Forces and potentials from energy bounds for ¹A₁, ³A₁ and ³B₂ in two electrons on charges 1/2, 1, 1/2 and 1/2 (60° rhombus, R = 3 bohr)

Two electrons move in the continuum around fixed point charges: X(1), X(2), X(3) and X(4) go round a rhombus of side R, whose angle at X(1) is 60°, where R = 3. In atomic units Ĥ = h₁ + h₂ + 1/r₁₂, with h = −∇²/2 − (1/2)/r_X(1) − 1/r_X(2) − (1/2)/r_X(3) − (1/2)/r_X(4). Energies omit the Coulomb energy among the centres, 2·(1/4)/3 + 3·(1/2)/3 + (1/4)/5.196 ≈ 0.715. The point group is C2v, with X(1) at (0, 2.60, −0.30), X(2) at (0, 0, 1.20), X(3) at (0, −2.60, −0.30) and X(4) at (0, 0, −1.80). In each of the sectors ¹A₁ (totally symmetric), ³A₁ and ³B₂ (transforming like y), the levels are E₀ ≤ E₁ ≤ …, with each multiplet counted once. What does an enclosure of E₀ prove about the exact state?

Bounds are rounded outwards (lower ones and ρ down, upper ones up), and the factor 2λ + 2c − s is rounded up. Relative widths come from the printed numbers.

Certified lower bounds on the levels of h include −1.0235 (1a₁), −0.6689 (2a₁), −0.6361 (1b₂), −0.4600 (3a₁), −0.3818 (4a₁), −0.3461 (2b₂) and −0.2925 (3b₂). Their sums bound the levels of Ĥ, as the repulsion is positive. Bazley's projection, 1/r₁₂ ≥ (Q r₁₂ Q)⁻¹ with Q spanned by the pairs of 38 orbitals, restores part of it:

sector | some low configurations without repulsion | Bazley's E₀ ≥ | Bazley's E₁ ≥
¹A₁ | (1a₁)² −2.0470, 1a₁ 2a₁ −1.6924, 1a₁ 3a₁ −1.4835 | −1.5797 | −1.2993
³A₁ | 1a₁ 2a₁ −1.6924, 1a₁ 3a₁ −1.4835, 1a₁ 4a₁ −1.4053 | −1.3989 | −1.2392
³B₂ | 1a₁ 1b₂ −1.6596, 1a₁ 2b₂ −1.3696, 1a₁ 3b₂ −1.3160 | −1.3761 | −1.1765

A normalized ψ of K correlated Gaussians has λ = ⟨Ĥ⟩ and r = (Ĥ − λ)ψ. Even with half its kinetic energy, h is certified to stay above −1.6. So with T the electrons' kinetic energy and any s > 0, Ĥ + c ≥ (T + s)/2 for c = 3.2 + s/2. Given ρ ≤ E₁ and μ ≥ ⟨r|(Ĥ + c)⁻¹|r⟩, the weighted Temple inequality bounds λ − E₀ by ε = μ(ρ + c)/(ρ − λ). Where Bazley's bound on E₀ is closer, ε is the distance to that. The part χ of ψ orthogonal to the exact state lies above ρ and has ⟨χ|Ĥ − E₀|χ⟩ ≤ ε, so ‖χ‖² ≤ b = ε/(ρ − λ) and ⟨χ|T|χ⟩ ≤ τ = 2ε + (2λ + 2c − s)b. By hydrogen's inequality ⟨χ|1/r|χ⟩ ≤ ‖χ‖‖∇χ‖, its 1/r₁₂ is at most √(bτ), and its Σ1/r over both electrons twice that. For an operator A ≥ 0, √⟨A⟩ obeys the triangle inequality, so the exact mean lies between the two values (√⟨ψ|A|ψ⟩ ± √⟨χ|A|χ⟩)², once the larger is divided by 1 − b. Each step is rounded outwards, with μ covering the rounding of λ, and each ± has one more unit in its last digit for the rounding of the root before it.

¹A₁ has ρ = −1.3, s = 1 and c = 3.7. Some smaller bases give:

K | λ | μ | ε | b | τ | √(T in ψ) ± √τ | exact T
32 | −1.56744 | 0.000741 | 0.00665 | 0.0249 | 0.0948 | 0.805 ± 0.309 | [0.2, 1.3]
64 | −1.567711 | 0.000106 | 0.000951 | 0.00356 | 0.0136 | 0.805 ± 0.118 | [0.47, 0.86]
128 | −1.567747 | 1.28×10⁻⁵ | 0.000115 | 0.000430 | 0.00164 | 0.8053 ± 0.0406 | [0.58, 0.72]

At K = 256 (110 s), λ = −1.5677516 and μ = 1.52×10⁻⁶. Rounding up, ε = 0.0000137, b = 0.0000137/0.2677516 = 5.12×10⁻⁵, τ = 2·0.0000137 + 3.27·5.12×10⁻⁵ = 0.000195 and √(bτ) = 0.000100.

A | mean in ψ | its root ± √(bound in χ) | exact mean | relative width
T | 0.64844 | 0.8053 ± 0.0141 | [0.625, 0.672] | 7.2%
1/r₁₂ | 0.38476 | 0.6203 ± 0.0101 | [0.372, 0.398] | 6.8%
Σ1/r_X(1) | 0.73820 | 0.8592 ± 0.0143 | [0.713, 0.764] | 6.9%
Σ1/r_X(2) | 1.43781 | 1.1991 ± 0.0143 | [1.403, 1.473] | 4.9%
Σ1/r_X(4) | 0.84989 | 0.9219 ± 0.0143 | [0.823, 0.877] | 6.4%

³A₁ has ρ = −1.24, s = 1 and c = 3.7. Some smaller bases give:

K | λ | μ | ε | b | τ | √(T in ψ) ± √τ | exact T
32 | −1.3947 | 0.000823 | 0.0042 | 0.0272 | 0.107 | 0.902 ± 0.329 | [0.3, 1.6]
64 | −1.39510 | 0.000146 | 0.00232 | 0.0150 | 0.0588 | 0.902 ± 0.244 | [0.43, 1.34]
128 | −1.395157 | 1.83×10⁻⁵ | 0.000291 | 0.00188 | 0.00737 | 0.9016 ± 0.0860 | [0.66, 0.98]

At K = 256 (96 s), λ = −1.3951635 and μ = 3.51×10⁻⁶. Rounding up, ε = 0.0000557, b = 0.0000557/0.1551635 = 0.000359, τ = 2·0.0000557 + 3.61·0.000359 = 0.00141 and √(bτ) = 0.000712.

A | mean in ψ | its root ± √(bound in χ) | exact mean | relative width
T | 0.81287 | 0.9016 ± 0.0377 | [0.74, 0.89] | 18%
1/r₁₂ | 0.27448 | 0.5239 ± 0.0268 | [0.247, 0.304] | 21%
Σ1/r_X(1) | 0.67493 | 0.8215 ± 0.0379 | [0.61, 0.74] | 19%
Σ1/r_X(2) | 1.34545 | 1.1599 ± 0.0379 | [1.25, 1.44] | 14%
Σ1/r_X(4) | 0.92428 | 0.9614 ± 0.0379 | [0.85, 1.00] | 16%

³B₂ has ρ = −1.177, s = 1 and c = 3.7. Some smaller bases give:

K | λ | μ | ε | b | τ | √(T in ψ) ± √τ | exact T
32 | −1.37181 | 0.000493 | 0.00429 | 0.0221 | 0.0895 | 0.838 ± 0.301 | [0.2, 1.4]
64 | −1.37202 | 7.98×10⁻⁵ | 0.00104 | 0.00534 | 0.0217 | 0.838 ± 0.149 | [0.47, 0.98]
128 | −1.372058 | 1.01×10⁻⁵ | 0.000131 | 0.000672 | 0.00273 | 0.8378 ± 0.0524 | [0.61, 0.80]

At K = 256 (87 s), λ = −1.3720622 and μ = 1.56×10⁻⁶. Rounding up, ε = 0.0000202, b = 0.0000202/0.1950622 = 0.000104, τ = 2·0.0000202 + 3.66·0.000104 = 0.000422 and √(bτ) = 0.000210.

A | mean in ψ | its root ± √(bound in χ) | exact mean | relative width
T | 0.70192 | 0.8378 ± 0.0207 | [0.667, 0.738] | 10%
1/r₁₂ | 0.26432 | 0.5141 ± 0.0146 | [0.249, 0.280] | 12%
Σ1/r_X(1) | 0.80298 | 0.8961 ± 0.0206 | [0.766, 0.841] | 9.3%
Σ1/r_X(2) | 1.18535 | 1.0887 ± 0.0206 | [1.140, 1.231] | 7.7%
Σ1/r_X(4) | 0.69995 | 0.8366 ± 0.0206 | [0.665, 0.735] | 10%

The total energy E is E₀ ∈ [λ − ε, λ] plus the centres' own [0.7147, 0.7148]. The virial theorem gives the force on a uniform stretch, −R dE/dR = E + ⟨T⟩:

state | E | E + ⟨T⟩ | dE/dR | the frame tends to
¹A₁ | [−0.8531, −0.8529] | [−0.2281, −0.1809] | [0.060, 0.077] | shrink
³A₁ | [−0.6806, −0.6803] | [0.0594, 0.2097] | [−0.070, −0.019] | expand
³B₂ | [−0.6574, −0.6572] | [0.0096, 0.0808] | [−0.027, −0.003] | expand

The exact means are ordered (with overlapping ones in braces) as follows.
T: {¹A₁, ³B₂} < ³A₁
1/r₁₂: {³A₁, ³B₂} < ¹A₁
Σ1/r_X(1): {³A₁, ¹A₁} < ³B₂
Σ1/r_X(2): ³B₂ < {³A₁, ¹A₁}
Σ1/r_X(4): ³B₂ < {¹A₁, ³A₁}